The first light-hole miniband of a GaAs/AlGaAs superlattice with eight layers in 31.7 nm

At zero in-plane momentum, a light hole's envelope u(z) has H = −(d/dz) p (d/dz) + V, with p = (38.1/m) meV nm² for a relative mass m. These model layers repeat without end:

layer | material | d (nm) | V (meV) | m
1 | Al0.4Ga0.6As | 3 | 200 | 0.13
2 | GaAs | 7 | 0 | 0.09
3 | Al0.1Ga0.9As | 2.5 | 50 | 0.1
4 | Al0.4Ga0.6As | 1.2 | 200 | 0.13
5 | GaAs | 7 | 0 | 0.09
6 | Al0.1Ga0.9As | 1.5 | 50 | 0.1
7 | Al0.4Ga0.6As | 2.5 | 200 | 0.13
8 | GaAs | 7 | 0 | 0.09

Enclose miniband 1 for all Bloch vectors, in meV.

All bounds are rounded outwards (lower ones down, upper ones up). Widths, gaps and percentages come from the printed bounds.

A free (Neumann) cut lets u jump, so it can only lower the levels. A hard (Dirichlet) one forces u = 0, and can only raise them. Neither leaves any dependence on the Bloch vector. Cutting all eight interfaces leaves boxes with levels V + p(jπ/d)², from j = 0 if free and j = 1 if hard. Here p ≈ 293.1, 423.3, 381, 293.1, 423.3, 381, 293.1, 423.3 and pπ²/d² ≈ 321, 85.3, 602, 2009, 85.3, 1671, 463, 85.3. Rounded outwards, the free levels start 0, 0 and the hard ones 86, 86.

Cutting through the middles of layers 1, 4 and 7 leaves three wells.

between layers | lowest free levels ≥ | lowest hard levels ≤
1 and 4 | 27.02 | 34.31, 134.26
4 and 7 | 24.09, 102.99 | 40.37
7 and 1 | 32.53 | 43.49

Sorted, these put miniband 1 in [24.09, 34.31] and miniband 2 above 27.02, which doesn't separate them.

Each level is certified by a count. A layer's solution with end values u and w gives ⟨H − E⟩ = a(u² + w²) − 2buw, where q = √(|E − V|/p), a = pq cot qd and b = pq/sin qd (hyperbolic if E < V). Adding these forms gives an exact Schur complement, a cyclic matrix in which neighbouring interfaces couple by −b (the last by +b if u is antiperiodic). So the levels below E number Σ ⌊qd/π⌋, over layers with E > V, plus that matrix's negative pivots (Wittrick–Williams).

By Floquet theory the bottom of miniband 1 is the first periodic level. At E = 26.83, with p and q unrounded in the later columns:

layer | E − V | q | qd | a | b
1 | −173.17 | 0.7687 | 2.306 | 229.802 | 45.351
2 | 26.83 | 0.2517 | 1.762 | −20.657 | 108.558
3 | −23.17 | 0.2466 | 0.617 | 171.236 | 143.157
4 | −173.17 | 0.7687 | 0.922 | 309.863 | 212.751
5 | 26.83 | 0.2517 | 1.762 | −20.657 | 108.558
6 | −23.17 | 0.2466 | 0.370 | 265.481 | 248.299
7 | −173.17 | 0.7687 | 1.922 | 235.145 | 67.387
8 | 26.83 | 0.2517 | 1.762 | −20.657 | 108.558

From the interface before layer 1, the diagonal is 209.145, 209.145, 150.579, 481.099, 289.206, 244.824, 500.626, 214.488 and the corner entry −108.558. These rounded entries have pivots 209, 199, 91.5, 257, 113, 141, 62.2, 0.90, of the same signs as the exact ones, so the count is 0 + 0 = 0 and the bottom is above 26.83.

The top of miniband 1 is the first antiperiodic level. At E = 27.3:

layer | E − V | q | qd | a | b
1 | −172.7 | 0.7676 | 2.303 | 229.518 | 45.435
2 | 27.3 | 0.2539 | 1.778 | −22.556 | 109.844
3 | −22.7 | 0.2441 | 0.610 | 170.863 | 143.337
4 | −172.7 | 0.7676 | 0.921 | 309.694 | 212.829
5 | 27.3 | 0.2539 | 1.778 | −22.556 | 109.844
6 | −22.7 | 0.2441 | 0.366 | 265.250 | 248.413
7 | −172.7 | 0.7676 | 1.919 | 234.878 | 67.479
8 | 27.3 | 0.2539 | 1.778 | −22.556 | 109.844

From the interface before layer 1, the diagonal is 206.962, 206.962, 148.307, 480.557, 287.138, 242.694, 500.128, 212.322 and the corner entry 109.844. These rounded entries have pivots 207, 197, 87.1, 245, 102, 124, 3.7, −42.2, of the same signs as the exact ones, so the count is 0 + 1 = 1 and the top is below 27.3.

Bisecting on the same count gives the levels for each choice of cut:

cut at | bottom ≥ | top ≤ | excess over the last row's width | time
every interface | 0 | 86 | 1.9×10⁴% | –
every barrier | 24.09 | 34.31 | 2122% | 0.1 s
middle of layer 1 only | 26.38 | 27.85 | 220% | 66 ms on average
middle of layer 2 only | 23.06 | 30.59 | 1537% | –
middle of layer 3 only | 20.4 | 32.1 | 2443% | –
middle of layer 4 only | 24.80 | 31.82 | 1426% | –
middle of layer 5 only | 26.82 | 29.89 | 567% | –
middle of layer 6 only | 17.4 | 28.9 | 2400% | –
middle of layer 7 only | 26.682 | 27.574 | 94% | –
middle of layer 8 only | 26.832 | 27.294 | 0.43% | –
no cut | 26.833 | 27.293 | – | 55 ms

The free cut in layer 4 loses about 2.0 at the bottom. Adding γu² just after it and subtracting γu² just before it changes nothing in the uncut crystal, but makes the bound 26.014 at γ = 20, 26.832 at γ = 41 and 25.082 at γ = 82 meV nm. These γ are chosen from the uncut crystal's edge state, as about half, once and twice its p(du/dz)/u ≈ 40.8 there.

With no cut, the bottom is also at most 26.834 and the top at least 27.292, so the width lies in [0.458, 0.460]. Miniband 2 starts in [33.008, 33.009], so the gap above lies in [5.715, 5.717].